# Anderson's bound from overlapping clusters, with boundary terms: 7 electrons in 6 orbitals of H₃C···H···CN with H1 1.12 Å from C2 and 1.76 Å from C6

The reacting complex H₃C···H···CN, with H1 1.12 Å from C2 and 1.76 Å from C6, in a straight line. Bond lengths in Å: C2–H4 1.08. We keep 7 electrons in 6 atom-centred combinations of ROHF/cc-pVDZ orbitals of the doublet, and freeze the other 16. They are 1 = s(H1), 2 = sp(C2→H1), 3 = sp(C2→H4), 4 = s(H4), 5 = sp(N), 6 = sp(C6). Only the Coulomb integrals (pp|qq) and the larger exchange integrals (pq|pq) are kept, and the mean field of the others is included in h. Off-diagonal elements of h that are smaller than 40 millihartree are dropped.

H = Σ h_pq E_pq + ½ Σ (pq|rs) (E_pq E_rs − δ_qr E_ps), where E_pq = a†_p↑ a_q↑ + a†_p↓ a_q↓. It is defined by these rounded integrals, in units of 5 millihartree, with h_pq = h_qp and (pq|rs) = (qp|rs) = (rs|pq). Any others are zero.
h11 = −452, h22 = −488, h33 = −484, h44 = −380, h55 = −446, h66 = −449, h12 = −81, h13 = −11, h14 = −11, h16 = −37, h23 = −10, h24 = −8, h26 = 9, h34 = −79, h56 = 14
(11|11) = 171, (11|22) = 100, (11|33) = 77, (11|44) = 53, (11|55) = 33, (11|66) = 76, (22|22) = 154, (22|33) = 128, (22|44) = 75, (22|55) = 26, (22|66) = 47, (33|33) = 157, (33|44) = 99, (33|55) = 24, (33|66) = 41, (44|44) = 161, (44|55) = 21, (44|66) = 34, (55|55) = 155, (55|66) = 58, (66|66) = 141
(23|23) = 13

Proved bounds are rounded outwards, and the gaps between them come from the printed numbers. Means, estimates and other approximate numbers below are rounded one at a time, so a list of them can miss its exact total in the last digit, and one that shows as zero may just be small. The bounds and gains that are used to compare choices come from unrounded coefficients, so a proof with rounded ones can differ from them. Choices that are combined are tuned again together, so their gains do not simply add.

The aim is to bound the lowest energy E of 7 electrons from below. If H is a sum of terms H_c on small clusters, and each has the lowest level e_c, then every H_c − e_c is a sum of squares, and E ≥ Σ e_c. Let z1 = E_11 − 1 be the excess of electrons in orbital 1, S1 its spin, T12 = E_12 + E_21 a hop and P12 = (E_12² + E_21²)/2 a pair hop, and so on.

## A trial state

For an upper bound use a Gutzwiller state ψ. Start from the determinant with these molecular orbitals, given as unnormalized combinations of orbitals 1 to 6:
two electrons in each of (17, 20, 0, 0, 1, 10), (0, 0, 20, 19, 0, −2) and (0, 1, 0, 0, 20, −5)
one up electron in (−2, −9, 1, 1, 6, 20)
Expand it in occupations of the original orbitals, and multiply each term by g_p for every doubly occupied p, with g = (1, 0.7, 0.85, 0.8, 0.95, 0.6).
Summing exactly over its determinants gives ⟨z⟩ ≈ (−0.06, 0.03, 0.06, −0.07, 0.97, 0.06) and E ≤ −2221.75.

## Making H short-ranged

Choose a few clusters so that every hop and exchange integral lies in one, preferring those whose couplings are strong and share an orbital: A = {1, 2, 3, 4} and B = {1, 2, 5, 6}. We allow at most three clusters of four orbitals, and stop sooner if an extra one would add little in that respect.
In terms of the z, H has the constant −1813.5, the linear terms −27.5 z1 − 41.5 z2 − 43 z3 − 17.5 z4 − 206.5 z5 − 122.5 z6, and the repulsion ½ Σ J_pq z_p z_q, with J_pq = (pp|qq) − ½ (pq|pq) for p ≠ q and J_pp = (pp|pp). An exchange integral also contributes (pq|pq)(P_pq − 2 S_p·S_q). The repulsion reaches beyond the clusters, so split it into a part that fits inside them and a long-ranged part W(z) that is a sum of squares when the charges add up to zero. The more is kept inside, the less is lost with W. Tuned numerically for clusters that share each term equally, and rounded, the part inside is
13.6 z1² + 13.9 z2² + 33.7 z3² + 37.4 z4² + 97.9 z5² + 63 z6² − 34.9 z1 z2 − 26.5 z1 z3 − 43.1 z1 z4 − 8.8 z1 z5 − 3.2 z1 z6 + 25.8 z2 z3 − 13.5 z2 z4 − 7.9 z2 z5 − 23.5 z2 z6 + 11.7 z3 z4 + 79 z5 z6
Exact elimination shows that the rest, W, is nonnegative for charges that add up to zero. So W(z − m) ≥ 0 for m = (−0.1, 0, 0.1, −0.1, 1, 0.1), which is near ⟨z⟩ and has the same sum as z. Dropping that square leaves W(z) − W(z − m), which has at most a constant and terms that are linear in z. Since Σ z = 1, we can also take a tuned chemical potential μ = −41.5 from every linear term and put it in the constant, which matters because the number of electrons in a cluster is not fixed. Then
H ≥ −1828.624 + 50.08 z1 + 28.18 z2 + 16.48 z3 + 38.9 z4 − 211.78 z5 − 107.72 z6 + 13.6 z1² + 13.9 z2² + 33.7 z3² + 37.4 z4² + 97.9 z5² + 63 z6² − 34.9 z1 z2 − 26.5 z1 z3 − 43.1 z1 z4 − 8.8 z1 z5 − 3.2 z1 z6 + 25.8 z2 z3 − 13.5 z2 z4 − 7.9 z2 z5 − 23.5 z2 z6 + 11.7 z3 z4 + 79 z5 z6 − 81 T12 − 11 T13 − 11 T14 − 37 T16 − 10 T23 − 26 S2·S3 + 13 P23 − 8 T24 + 9 T26 − 79 T34 + 14 T56

## Equal shares

Divide each term about equally among the clusters that contain it:
HA = 25 z1 + 14.1 z2 + 16.48 z3 + 38.9 z4 + 6.8 z1² + 7 z2² + 33.7 z3² + 37.4 z4² − 17.4 z1 z2 − 40.5 T12 − 26.5 z1 z3 − 11 T13 − 43.1 z1 z4 − 11 T14 + 25.8 z2 z3 − 10 T23 − 26 S2·S3 + 13 P23 − 13.5 z2 z4 − 8 T24 + 11.7 z3 z4 − 79 T34
HB = 25.08 z1 + 14.08 z2 − 211.78 z5 − 107.72 z6 + 6.8 z1² + 6.9 z2² + 97.9 z5² + 63 z6² − 17.5 z1 z2 − 40.5 T12 − 8.8 z1 z5 − 3.2 z1 z6 − 37 T16 − 7.9 z2 z5 − 23.5 z2 z6 + 9 T26 + 79 z5 z6 + 14 T56

| cluster | lowest level, rounded down, with its three best numbers of electrons |
| --- | --- |
| A | −199.93 with 2 (singlet); −198.13 with 3 (doublet); −200.07 with 4 (singlet) |
| B | −184.94 with 4 (singlet); −199.47 with 5 (doublet); −199.54 with 6 (singlet) |

So E ≥ −1828.624 − 200.07 − 199.54 = −2228.234.

## Where the clusters disagree

The bound can be low because we dropped a square, or because the separate ground states of the clusters fail to fit together into one state of all the electrons. To fit, they must at least agree about the orbitals that they share. We compare seven types of operator on those orbitals: charges, squared charges, products of charges, hops, spin couplings, pair hops and hops times charges, by which we mean (z_p + z_q) T_pq. Here are the means in those ground states, for up to three operators of each type, on which they differ most.

| operator | in each cluster | in ψ |
| --- | --- | --- |
| z1 | −0.08 in A, 0.01 in B | −0.06 |
| z2 | 0.08 in A, 0.53 in B | 0.03 |
| z1² | 0.41 in A, 0.45 in B | 0.43 |
| z2² | 0.41 in A, 0.59 in B | 0.40 |
| z1 z2 | −0.41 in A, −0.23 in B | −0.37 |
| T12 | 1.95 in A, 1.35 in B | 1.86 |
| S1·S2 | −0.44 in A, −0.17 in B | −0.40 |
| P12 | 0.40 in A, 0.17 in B | 0.37 |
| (z1 + z2) T12 | 0.00 in A, 0.47 in B | −0.03 |

Adding x times an operator to one cluster and taking it from another leaves the sum unchanged. To first order it raises the bound by x times the difference of the means, so it should be added where its mean is larger. But that holds only until another level of a cluster becomes its lowest, which can be almost at once, as tuning μ tends to leave two levels nearly tied. So the means are only a guide. Even operators that aren't in H can be moved.

Here is the bound when some types of operator may be moved in the best way, with μ and the split of the repulsion tuned again each time (computed, not proved). With exactly equal shares it is about −2228.05, and all the types together would give about −2223.48. To find which of them matter, add them one at a time, best first. Stop at four, or once all the rest would gain less than 1 millihartree or 8% of the remaining gap to the upper bound. Besides rounding, two things can make a proof fall short of these bounds: its tuning favours small coefficients, and leaves W a safety margin.

Alone: charges, −2226.64; squared charges, −2227.07; products of charges, −2227.68; hops, −2225.67; spin couplings, −2227.01; pair hops, −2227.41; hops times charges, −2227.91. Take the hops.

Adding next: charges, −2224.97; squared charges, −2223.68; products of charges, −2224.19; spin couplings, −2223.75; pair hops, −2224.32; hops times charges, −2225.51. Take the squared charges.

Adding next: charges, −2223.68; products of charges, −2223.68; spin couplings, −2223.57; pair hops, −2223.68; hops times charges, −2223.68. Take the spin couplings.

## A second bound

Tuned again for that choice, and rounded, the part inside is
36.3 z1² + 20.2 z2² + 24.1 z3² + 31.9 z4² + 102.8 z5² + 83.7 z6² − 5.9 z1 z2 − 26.4 z1 z3 − 43.3 z1 z4 + 16.1 z1 z5 + 40.1 z1 z6 + 10.5 z2 z3 − 28.9 z2 z4 + 1.6 z2 z5 + 3.5 z2 z6 − 3.3 z3 z4 + 103.3 z5 z6
Exact elimination shows that the new W is also nonnegative for charges that add up to zero. With the same m, and μ = −8.7,
H ≥ −1790.987 − 7.44 z1 − 13.93 z2 − 15.89 z3 + 6.48 z4 − 254.32 z5 − 164.63 z6 + 36.3 z1² + 20.2 z2² + 24.1 z3² + 31.9 z4² + 102.8 z5² + 83.7 z6² − 5.9 z1 z2 − 26.4 z1 z3 − 43.3 z1 z4 + 16.1 z1 z5 + 40.1 z1 z6 + 10.5 z2 z3 − 28.9 z2 z4 + 1.6 z2 z5 + 3.5 z2 z6 − 3.3 z3 z4 + 103.3 z5 z6 − 81 T12 − 11 T13 − 11 T14 − 37 T16 − 10 T23 − 26 S2·S3 + 13 P23 − 8 T24 + 9 T26 − 79 T34 + 14 T56

Letting the hops, squared charges and spin couplings move, and rounding, gives
HA = −3.7 z1 − 7 z2 − 15.89 z3 + 6.48 z4 + 5.2 z1² + 9.9 z2² + 24.1 z3² + 31.9 z4² − 3 z1 z2 − 10.3 T12 − 13.6 S1·S2 − 26.4 z1 z3 − 11 T13 − 43.3 z1 z4 − 11 T14 + 10.5 z2 z3 − 10 T23 − 26 S2·S3 + 13 P23 − 28.9 z2 z4 − 8 T24 − 3.3 z3 z4 − 79 T34
HB = −3.74 z1 − 6.93 z2 − 254.32 z5 − 164.63 z6 + 31.1 z1² + 10.3 z2² + 102.8 z5² + 83.7 z6² − 2.9 z1 z2 − 70.7 T12 + 13.6 S1·S2 + 16.1 z1 z5 + 40.1 z1 z6 − 37 T16 + 1.6 z2 z5 + 3.5 z2 z6 + 9 T26 + 103.3 z5 z6 + 14 T56

| cluster | lowest level, rounded down, with its three best numbers of electrons |
| --- | --- |
| A | −140.01 with 3 (doublet); −139.98 with 4 (singlet); −140.02 with 5 (doublet) |
| B | −232.3 with 4 (singlet); −292.75 with 5 (doublet); −292.73 with 6 (singlet) |

So E ≥ −1790.987 − 140.02 − 292.75 = −2223.757.

The lower bound is at most 2.01 below the upper bound. Evaluating each nonnegative part in ψ shows where that slack lies.

| part | slack |
| --- | --- |
| the dropped square W(z − m) | 0.51 |
| cluster A, above its lowest level | 1.18 |
| cluster B, above its lowest level | 0.30 |
| rounding of the total and of the rows above | 0.02 |

## Result

So, rounding outwards, −2223.76 ≤ E ≤ −2221.75 is proved for this Hamiltonian. The window is 2.01 wide (about 10 millihartree). Diagonalizing in floating point gives E ≈ −2222.61, which isn't part of the proof.

# The same method for 7 electrons in 6 orbitals of H₃C···H···CN with H1 1.48 Å from C2 and 1.18 Å from C6

The reacting complex H₃C···H···CN, with H1 1.48 Å from C2 and 1.18 Å from C6, in a straight line. Bond lengths in Å: C2–H4 1.08. We keep 7 electrons in 6 atom-centred combinations of ROHF/cc-pVDZ orbitals of the doublet, and freeze the other 16. They are 1 = s(H1), 2 = sp(C6→H1), 3 = sp(C2→H4), 4 = s(H4), 5 = sp(N), 6 = sp(C2). Only the Coulomb integrals (pp|qq) and the larger exchange integrals (pq|pq) are kept, and the mean field of the others is included in h. Off-diagonal elements of h that are smaller than 40 millihartree are dropped.

H = Σ h_pq E_pq + ½ Σ (pq|rs) (E_pq E_rs − δ_qr E_ps), where E_pq = a†_p↑ a_q↑ + a†_p↓ a_q↓. It is defined by these rounded integrals, in units of 5 millihartree, with h_pq = h_qp and (pq|rs) = (qp|rs) = (rs|pq). Any others are zero.
h11 = −456, h22 = −476, h33 = −476, h44 = −378, h55 = −451, h66 = −462, h12 = −81, h13 = −10, h16 = −56, h25 = 12, h26 = 14, h34 = −80, h36 = −9
(11|11) = 178, (11|22) = 103, (11|33) = 68, (11|44) = 49, (11|55) = 39, (11|66) = 83, (22|22) = 162, (22|33) = 44, (22|44) = 36, (22|55) = 57, (22|66) = 51, (33|33) = 160, (33|44) = 100, (33|55) = 25, (33|66) = 121, (44|44) = 161, (44|55) = 22, (44|66) = 74, (55|55) = 154, (55|66) = 27, (66|66) = 132
(36|36) = 12

The aim is to bound the lowest energy E of 7 electrons from below.

## A trial state

For an upper bound use a Gutzwiller state ψ. Start from the determinant with these molecular orbitals, given as unnormalized combinations of orbitals 1 to 6:
two electrons in each of (36, 50, 0, −2, 0, 19), (1, −1, 25, 25, 0, 3) and (2, −2, 0, 0, 50, 3)
one up electron in (7, −25, −2, −6, −4, 50)
Expand it in occupations of the original orbitals, and multiply each term by g_p for every doubly occupied p, with g = (0.95, 0.7, 0.95, 0.7, 0.95, 0.65).
Summing exactly over its determinants gives ⟨z⟩ ≈ (−0.18, 0.24, 0.12, −0.12, 0.99, −0.05) and E ≤ −2232.13.

## Making H short-ranged

Choose a few clusters so that every hop and exchange integral lies in one, preferring those whose couplings are strong and share an orbital: A = {1, 2, 3, 6}, B = {1, 2, 5, 6} and C = {1, 3, 4, 6}. We allow at most three clusters of four orbitals, and stop sooner if an extra one would add little in that respect.
In terms of the z, H has the constant −1806, the linear terms −25 z1 − 104 z2 − 44 z3 − 16.5 z4 − 204 z5 − 46 z6, and the repulsion ½ Σ J_pq z_p z_q, with J_pq = (pp|qq) − ½ (pq|pq) for p ≠ q and J_pp = (pp|pp). An exchange integral also contributes (pq|pq)(P_pq − 2 S_p·S_q). The repulsion reaches beyond the clusters, so split it into a part that fits inside them and a long-ranged part W(z) that is a sum of squares when the charges add up to zero. Tuned numerically for clusters that share each term equally, and rounded, the part inside is
22.3 z1² + 45.4 z2² + 4 z3² + 31 z4² + 7.7 z5² + 26.4 z6² + 5.1 z1 z2 − 44 z1 z3 − 27 z1 z4 − 7.7 z1 z5 − 17.8 z1 z6 − 22.5 z2 z3 + 10.5 z2 z5 − 14.5 z2 z6 − 22.1 z3 z4 + 12.7 z3 z6 + 1.7 z4 z6 − 7.1 z5 z6
Exact elimination shows that the rest, W, is nonnegative for charges that add up to zero. So W(z − m) ≥ 0 for m = (−0.2, 0.2, 0.1, −0.1, 1, 0), which is near ⟨z⟩ and has the same sum as z. Dropping that square leaves W(z) − W(z − m), which has at most a constant and terms that are linear in z. Since Σ z = 1, we can also take a tuned chemical potential μ = −32.2 from every linear term and put it in the constant, which matters because the number of electrons in a cluster is not fixed. Then
H ≥ −1907.86 + 50.4 z1 − 27.59 z2 + 7.09 z3 + 32.01 z4 − 32.94 z5 + 16.24 z6 + 22.3 z1² + 45.4 z2² + 4 z3² + 31 z4² + 7.7 z5² + 26.4 z6² + 5.1 z1 z2 − 44 z1 z3 − 27 z1 z4 − 7.7 z1 z5 − 17.8 z1 z6 − 22.5 z2 z3 + 10.5 z2 z5 − 14.5 z2 z6 − 22.1 z3 z4 + 12.7 z3 z6 + 1.7 z4 z6 − 7.1 z5 z6 − 81 T12 − 10 T13 − 56 T16 + 12 T25 + 14 T26 − 80 T34 − 9 T36 − 24 S3·S6 + 12 P36

## Equal shares

Divide each term about equally among the clusters that contain it:
HA = 16.8 z1 − 13.8 z2 + 3.5 z3 + 5.4 z6 + 7.4 z1² + 22.7 z2² + 2 z3² + 8.8 z6² + 2.5 z1 z2 − 40.5 T12 − 22 z1 z3 − 5 T13 − 5.9 z1 z6 − 18.7 T16 − 22.5 z2 z3 − 7.3 z2 z6 + 7 T26 + 6.3 z3 z6 − 4.5 T36 − 12 S3·S6 + 6 P36
HB = 16.8 z1 − 13.79 z2 − 32.94 z5 + 5.4 z6 + 7.4 z1² + 22.7 z2² + 7.7 z5² + 8.8 z6² + 2.6 z1 z2 − 40.5 T12 − 7.7 z1 z5 − 5.9 z1 z6 − 18.7 T16 + 10.5 z2 z5 + 12 T25 − 7.2 z2 z6 + 7 T26 − 7.1 z5 z6
HC = 16.8 z1 + 3.59 z3 + 32.01 z4 + 5.44 z6 + 7.5 z1² + 2 z3² + 31 z4² + 8.8 z6² − 22 z1 z3 − 5 T13 − 27 z1 z4 − 6 z1 z6 − 18.6 T16 − 22.1 z3 z4 − 80 T34 + 6.4 z3 z6 − 4.5 T36 − 12 S3·S6 + 6 P36 + 1.7 z4 z6

| cluster | lowest level, rounded down, with its three best numbers of electrons |
| --- | --- |
| A | −81.9 with 3 (doublet); −81.91 with 4 (triplet); −81.9 with 5 (doublet) |
| B | −93.02 with 4 (singlet); −102.95 with 5 (doublet); −102.95 with 6 (singlet) |
| C | −151.42 with 2 (singlet); −160.67 with 3 (doublet); −165.63 with 4 (singlet) |

So E ≥ −1907.86 − 81.91 − 102.95 − 165.63 = −2258.35.

## Where the clusters disagree

The bound can be low because we dropped a square, or because the separate ground states of the clusters fail to fit together into one state of all the electrons. Here are the means in those ground states, for up to three operators of each type, on which they differ most.

| operator | in each cluster | in ψ |
| --- | --- | --- |
| z1 | −0.21 in A, −0.04 in B, −0.16 in C | −0.18 |
| z2 | 0.27 in A, 0.10 in B | 0.24 |
| z6 | −0.06 in A, −0.02 in B, 0.16 in C | −0.05 |
| z1² | 0.46 in A, 0.44 in B, 0.38 in C | 0.45 |
| z3² | 0.00 in A, 0.43 in C | 0.41 |
| z6² | 0.09 in A, 0.11 in B, 0.38 in C | 0.15 |
| z1 z2 | −0.42 in A, −0.36 in B | −0.36 |
| z1 z6 | −0.04 in A, −0.07 in B, −0.38 in C | −0.08 |
| T16 | 0.59 in A, 0.71 in B, 1.89 in C | 0.85 |
| S1·S6 | −0.04 in A, −0.07 in B, −0.46 in C | −0.10 |
| P16 | 0.04 in A, 0.07 in B, 0.35 in C | 0.08 |
| (z1 + z6) T16 | −0.21 in A, −0.06 in B, 0.00 in C | −0.17 |
| T26 | −0.13 in A, −0.09 in B | −0.01 |
| (z2 + z6) T26 | 0.22 in A, 0.27 in B | 0.32 |
| T36 | −0.01 in A, 0.07 in C | 0.15 |
| S3·S6 | 0.23 in A, 0.01 in C | 0.00 |

Here is the bound when some types of operator may be moved in the best way, with μ and the split of the repulsion tuned again each time (computed, not proved). With exactly equal shares it is about −2258.36, and all the types together would give about −2233.20.

Alone: charges, −2251.16; squared charges, −2253.62; products of charges, −2248.89; hops, −2243.86; spin couplings, −2246.41; pair hops, −2252.68; hops times charges, −2257.68. Take the hops.

Adding next: charges, −2239.51; squared charges, −2236.74; products of charges, −2240.88; spin couplings, −2240.45; pair hops, −2242.60; hops times charges, −2242.98. Take the squared charges.

Adding next: charges, −2234.68; products of charges, −2234.40; spin couplings, −2235.14; pair hops, −2235.87; hops times charges, −2235.62. Take the products of charges.

Adding next: charges, −2234.29; spin couplings, −2233.40; pair hops, −2234.31; hops times charges, −2234.32. Take the spin couplings.

## A second bound

Tuned again for that choice, and rounded, the part inside is
76.5 z1² + 78.2 z2² + 43.7 z3² + 47.2 z4² + 88.2 z5² + 39.2 z6² + 87.8 z1 z2 + 19.3 z1 z3 + 3.3 z1 z4 + 37.8 z1 z5 + 43.8 z1 z6 + 5 z2 z3 + 65.5 z2 z5 + 21.5 z2 z6 + 30.5 z3 z4 + 52 z3 z6 + 14 z4 z6 + 11.5 z5 z6
Exact elimination shows that the new W is also nonnegative for charges that add up to zero. With the same m, and μ = −22.9,
H ≥ −1816.065 − 2.56 z1 − 91.22 z2 + 2.27 z3 + 26.75 z4 − 205.14 z5 − 9.24 z6 + 76.5 z1² + 78.2 z2² + 43.7 z3² + 47.2 z4² + 88.2 z5² + 39.2 z6² + 87.8 z1 z2 + 19.3 z1 z3 + 3.3 z1 z4 + 37.8 z1 z5 + 43.8 z1 z6 + 5 z2 z3 + 65.5 z2 z5 + 21.5 z2 z6 + 30.5 z3 z4 + 52 z3 z6 + 14 z4 z6 + 11.5 z5 z6 − 81 T12 − 10 T13 − 56 T16 + 12 T25 + 14 T26 − 80 T34 − 9 T36 − 24 S3·S6 + 12 P36

Letting the hops, squared charges, products of charges and spin couplings move, and rounding, gives
HA = −0.9 z1 − 45.6 z2 + 1.1 z3 − 3.1 z6 + 50.9 z1² + 58.7 z2² − 0.1 z3² + 35.4 z6² + 39.1 z1 z2 − 65.9 T12 − 19.4 S1·S2 + 9.1 z1 z3 − 3.8 T13 + 0.6 S1·S3 + 40 z1 z6 − 32.8 T16 + 0.3 S1·S6 + 5 z2 z3 + 20.6 z2 z6 − 1.3 T26 − 0.6 S2·S6 + 11 z3 z6 − 1.3 T36 − 1.2 S3·S6 + 6 P36
HB = −0.9 z1 − 45.62 z2 − 205.14 z5 − 3.1 z6 + 25.5 z1² + 19.5 z2² + 88.2 z5² + 2.2 z6² + 48.7 z1 z2 − 15.1 T12 + 19.4 S1·S2 + 37.8 z1 z5 + 3.2 z1 z6 − 22.8 T16 + 65.5 z2 z5 + 12 T25 + 0.9 z2 z6 + 15.3 T26 + 0.6 S2·S6 + 11.5 z5 z6
HC = −0.76 z1 + 1.17 z3 + 26.75 z4 − 3.04 z6 + 0.1 z1² + 43.8 z3² + 47.2 z4² + 1.6 z6² + 10.2 z1 z3 − 6.2 T13 − 0.6 S1·S3 + 3.3 z1 z4 + 0.6 z1 z6 − 0.4 T16 − 0.3 S1·S6 + 30.5 z3 z4 − 80 T34 + 41 z3 z6 − 7.7 T36 − 22.8 S3·S6 + 6 P36 + 14 z4 z6

| cluster | lowest level, rounded down, with its three best numbers of electrons |
| --- | --- |
| A | −111.45 with 3 (doublet); −111.46 with 4 (triplet); −111.53 with 5 (doublet) |
| B | −167.08 with 4 (singlet); −170.4 with 5 (doublet); −170.35 with 6 (singlet) |
| C | −135.69 with 3 (doublet); −135.64 with 4 (singlet); −135.52 with 5 (doublet) |

So E ≥ −1816.065 − 111.53 − 170.4 − 135.69 = −2233.685.

The lower bound is at most 1.56 below the upper bound.

| part | slack |
| --- | --- |
| the dropped square W(z − m) | 0.09 |
| cluster A, above its lowest level | 0.48 |
| cluster B, above its lowest level | 0.25 |
| cluster C, above its lowest level | 0.74 |

## Result

So, rounding outwards, −2233.69 ≤ E ≤ −2232.13 is proved for this Hamiltonian. The window is 1.56 wide (about 7.8 millihartree). Diagonalizing in floating point gives E ≈ −2232.87, which isn't part of the proof.

# The same method for 7 electrons in 6 orbitals of H₃C···H···CN with H1 2.37 Å from C2 and 1.07 Å from C6

The reacting complex H₃C···H···CN, with H1 2.37 Å from C2 and 1.07 Å from C6, in a straight line. Bond lengths in Å: C2–H4 1.08. We keep 7 electrons in 6 atom-centred combinations of ROHF/cc-pVDZ orbitals of the doublet, and freeze the other 16. They are 1 = s(H1), 2 = sp(C6→H1), 3 = sp(C2→H4), 4 = s(H4), 5 = sp(N), 6 = sp(C2). Only the Coulomb integrals (pp|qq) and the larger exchange integrals (pq|pq) are kept, and the mean field of the others is included in h. Off-diagonal elements of h that are smaller than 40 millihartree are dropped.

H = Σ h_pq E_pq + ½ Σ (pq|rs) (E_pq E_rs − δ_qr E_ps), where E_pq = a†_p↑ a_q↑ + a†_p↓ a_q↓. It is defined by these rounded integrals, in units of 5 millihartree, with h_pq = h_qp and (pq|rs) = (qp|rs) = (rs|pq). Any others are zero.
h11 = −398, h22 = −449, h33 = −428, h44 = −350, h55 = −442, h66 = −409, h12 = −89, h16 = −20, h25 = 13, h26 = 11, h34 = −80, h36 = −9
(11|11) = 167, (11|22) = 105, (11|33) = 45, (11|44) = 37, (11|55) = 40, (11|66) = 55, (22|22) = 169, (22|33) = 33, (22|44) = 29, (22|55) = 57, (22|66) = 38, (33|33) = 160, (33|44) = 100, (33|55) = 21, (33|66) = 113, (44|44) = 161, (44|55) = 19, (44|66) = 71, (55|55) = 154, (55|66) = 23, (66|66) = 118
(36|36) = 11

The aim is to bound the lowest energy E of 7 electrons from below.

## A trial state

For an upper bound use a Gutzwiller state ψ. Start from the determinant with these molecular orbitals, given as unnormalized combinations of orbitals 1 to 6:
two electrons in each of (15, 20, 0, 0, 0, 1), (0, 0, 19, 20, 0, 2) and (1, 0, 0, 0, 20, 0)
one up electron in (1, −1, 0, −1, 0, 10)
Expand it in occupations of the original orbitals, and multiply each term by g_p for every doubly occupied p, with g = (0.9, 0.8, 1, 0.7, 0.95, 1).
Summing exactly over its determinants gives ⟨z⟩ ≈ (−0.18, 0.20, 0.10, −0.10, 1.00, −0.01) and E ≤ −2116.53.

## Making H short-ranged

Choose a few clusters so that every hop and exchange integral lies in one, preferring those whose couplings are strong and share an orbital: A = {1, 2, 5, 6} and B = {1, 3, 4, 6}. We allow at most three clusters of four orbitals, and stop sooner if an extra one would add little in that respect.
In terms of the z, H has the constant −1695.5, the linear terms −32.5 z1 − 102.5 z2 − 41.5 z3 − 13.5 z4 − 205 z5 − 55.5 z6, and the repulsion ½ Σ J_pq z_p z_q, with J_pq = (pp|qq) − ½ (pq|pq) for p ≠ q and J_pp = (pp|pp). An exchange integral also contributes (pq|pq)(P_pq − 2 S_p·S_q). The repulsion reaches beyond the clusters, so split it into a part that fits inside them and a long-ranged part W(z) that is a sum of squares when the charges add up to zero. Tuned numerically for clusters that share each term equally, and rounded, the part inside is
−11.4 z1² + 35.8 z2² + 76.2 z3² + 79.9 z4² + 22.4 z5² + 42.6 z6² − 38.3 z1 z2 − 30.3 z1 z3 − 34.2 z1 z4 + 10 z1 z5 − 35.2 z1 z6 + 64.2 z2 z5 − 9.7 z2 z6 + 95.7 z3 z4 + 87.5 z3 z6 + 54.3 z4 z6 − 7.6 z5 z6
Exact elimination shows that the rest, W, is nonnegative for charges that add up to zero. So W(z − m) ≥ 0 for m = (−0.2, 0.2, 0.1, −0.1, 1, 0), which is near ⟨z⟩ and has the same sum as z. Dropping that square leaves W(z) − W(z − m), which has at most a constant and terms that are linear in z. Since Σ z = 1, we can also take a tuned chemical potential μ = −13.1 from every linear term and put it in the constant, which matters because the number of electrons in a cluster is not fixed. Then
H ≥ −1755.971 + 1.71 z1 − 105.38 z2 − 15.53 z3 + 10.47 z4 − 89.94 z5 − 19.97 z6 − 11.4 z1² + 35.8 z2² + 76.2 z3² + 79.9 z4² + 22.4 z5² + 42.6 z6² − 38.3 z1 z2 − 30.3 z1 z3 − 34.2 z1 z4 + 10 z1 z5 − 35.2 z1 z6 + 64.2 z2 z5 − 9.7 z2 z6 + 95.7 z3 z4 + 87.5 z3 z6 + 54.3 z4 z6 − 7.6 z5 z6 − 89 T12 − 20 T16 + 13 T25 + 11 T26 − 80 T34 − 9 T36 − 22 S3·S6 + 11 P36

## Equal shares

Divide each term about equally among the clusters that contain it:
HA = 0.9 z1 − 105.38 z2 − 89.94 z5 − 10 z6 − 5.7 z1² + 35.8 z2² + 22.4 z5² + 21.3 z6² − 38.3 z1 z2 − 89 T12 + 10 z1 z5 − 17.6 z1 z6 − 10 T16 + 64.2 z2 z5 + 13 T25 − 9.7 z2 z6 + 11 T26 − 7.6 z5 z6
HB = 0.81 z1 − 15.53 z3 + 10.47 z4 − 9.97 z6 − 5.7 z1² + 76.2 z3² + 79.9 z4² + 21.3 z6² − 30.3 z1 z3 − 34.2 z1 z4 − 17.6 z1 z6 − 10 T16 + 95.7 z3 z4 − 80 T34 + 87.5 z3 z6 − 9 T36 − 22 S3·S6 + 11 P36 + 54.3 z4 z6

| cluster | lowest level, rounded down, with its three best numbers of electrons |
| --- | --- |
| A | −184.15 with 4 (singlet); −223.11 with 5 (doublet); −223.1 with 6 (singlet) |
| B | −145.07 with 3 (doublet); −145.02 with 4 (singlet); −144.92 with 6 (singlet) |

So E ≥ −1755.971 − 223.11 − 145.07 = −2124.151.

## Where the clusters disagree

The bound can be low because we dropped a square, or because the separate ground states of the clusters fail to fit together into one state of all the electrons. Here are the means in those ground states, for up to three operators of each type, on which they differ most.

| operator | in each cluster | in ψ |
| --- | --- | --- |
| z1 | −0.17 in A, −0.93 in B | −0.18 |
| z6 | −0.01 in A, −0.07 in B | −0.01 |
| z1² | 0.43 in A, 0.93 in B | 0.44 |
| z6² | 0.02 in A, 0.08 in B | 0.03 |
| T16 | 0.17 in A, 0.52 in B | 0.25 |
| (z1 + z6) T16 | −0.11 in A, −0.51 in B | −0.09 |

Here is the bound when some types of operator may be moved in the best way, with μ and the split of the repulsion tuned again each time (computed, not proved). With exactly equal shares it is about −2124.01, and all the types together would give about −2117.21.

Alone: charges, −2121.47; squared charges, −2121.69; products of charges, −2122.60; hops, −2118.68; spin couplings, −2120.03; pair hops, −2121.73; hops times charges, −2123.98. Take the hops.

Adding next: charges, −2117.62; squared charges, −2117.24; products of charges, −2117.96; spin couplings, −2118.41; pair hops, −2118.67; hops times charges, −2118.62. Take the squared charges.

## A second bound

Tuned again for that choice, and rounded, the part inside is
72.7 z1² + 89.5 z2² + 40.6 z3² + 45.7 z4² + 73.7 z5² + 15.4 z6² + 99.3 z1 z2 − 3.8 z1 z3 − 7.8 z1 z4 + 38.4 z1 z5 + 1.2 z1 z6 + 71.1 z2 z5 + 25.9 z3 z4 + 24.8 z3 z6 − 7.3 z4 z6 − 6.2 z5 z6
Exact elimination shows that the new W is also nonnegative for charges that add up to zero. With the same m, and μ = −32.7,
H ≥ −1728.565 − 0.98 z1 − 86.64 z2 + 9.51 z3 + 35.49 z4 − 168.64 z5 + 3.68 z6 + 72.7 z1² + 89.5 z2² + 40.6 z3² + 45.7 z4² + 73.7 z5² + 15.4 z6² + 99.3 z1 z2 − 3.8 z1 z3 − 7.8 z1 z4 + 38.4 z1 z5 + 1.2 z1 z6 + 71.1 z2 z5 + 25.9 z3 z4 + 24.8 z3 z6 − 7.3 z4 z6 − 6.2 z5 z6 − 89 T12 − 20 T16 + 13 T25 + 11 T26 − 80 T34 − 9 T36 − 22 S3·S6 + 11 P36

Letting the hops and squared charges move, and rounding, gives
HA = −0.5 z1 − 86.64 z2 − 168.64 z5 + 1.8 z6 + 72.6 z1² + 89.5 z2² + 73.7 z5² + 7.7 z6² + 99.3 z1 z2 − 89 T12 + 38.4 z1 z5 + 0.6 z1 z6 − 20 T16 + 71.1 z2 z5 + 13 T25 + 11 T26 − 6.2 z5 z6
HB = −0.48 z1 + 9.51 z3 + 35.49 z4 + 1.88 z6 + 0.1 z1² + 40.6 z3² + 45.7 z4² + 7.7 z6² − 3.8 z1 z3 − 7.8 z1 z4 + 0.6 z1 z6 + 25.9 z3 z4 − 80 T34 + 24.8 z3 z6 − 9 T36 − 22 S3·S6 + 11 P36 − 7.3 z4 z6

| cluster | lowest level, rounded down, with its three best numbers of electrons |
| --- | --- |
| A | −238.71 with 4 (singlet); −253.62 with 5 (doublet); −253.68 with 6 (singlet) |
| B | −135.17 with 2 (singlet); −135.24 with 3 (doublet); −135.18 with 4 (singlet) |

So E ≥ −1728.565 − 253.68 − 135.24 = −2117.485.

The lower bound is at most 0.96 below the upper bound.

| part | slack |
| --- | --- |
| the dropped square W(z − m) | 0.13 |
| cluster A, above its lowest level | 0.24 |
| cluster B, above its lowest level | 0.57 |
| rounding of the total and of the rows above | 0.02 |

## Result

So, rounding outwards, −2117.49 ≤ E ≤ −2116.53 is proved for this Hamiltonian. The window is 0.96 wide (about 4.8 millihartree). Diagonalizing in floating point gives E ≈ −2117.10, which isn't part of the proof.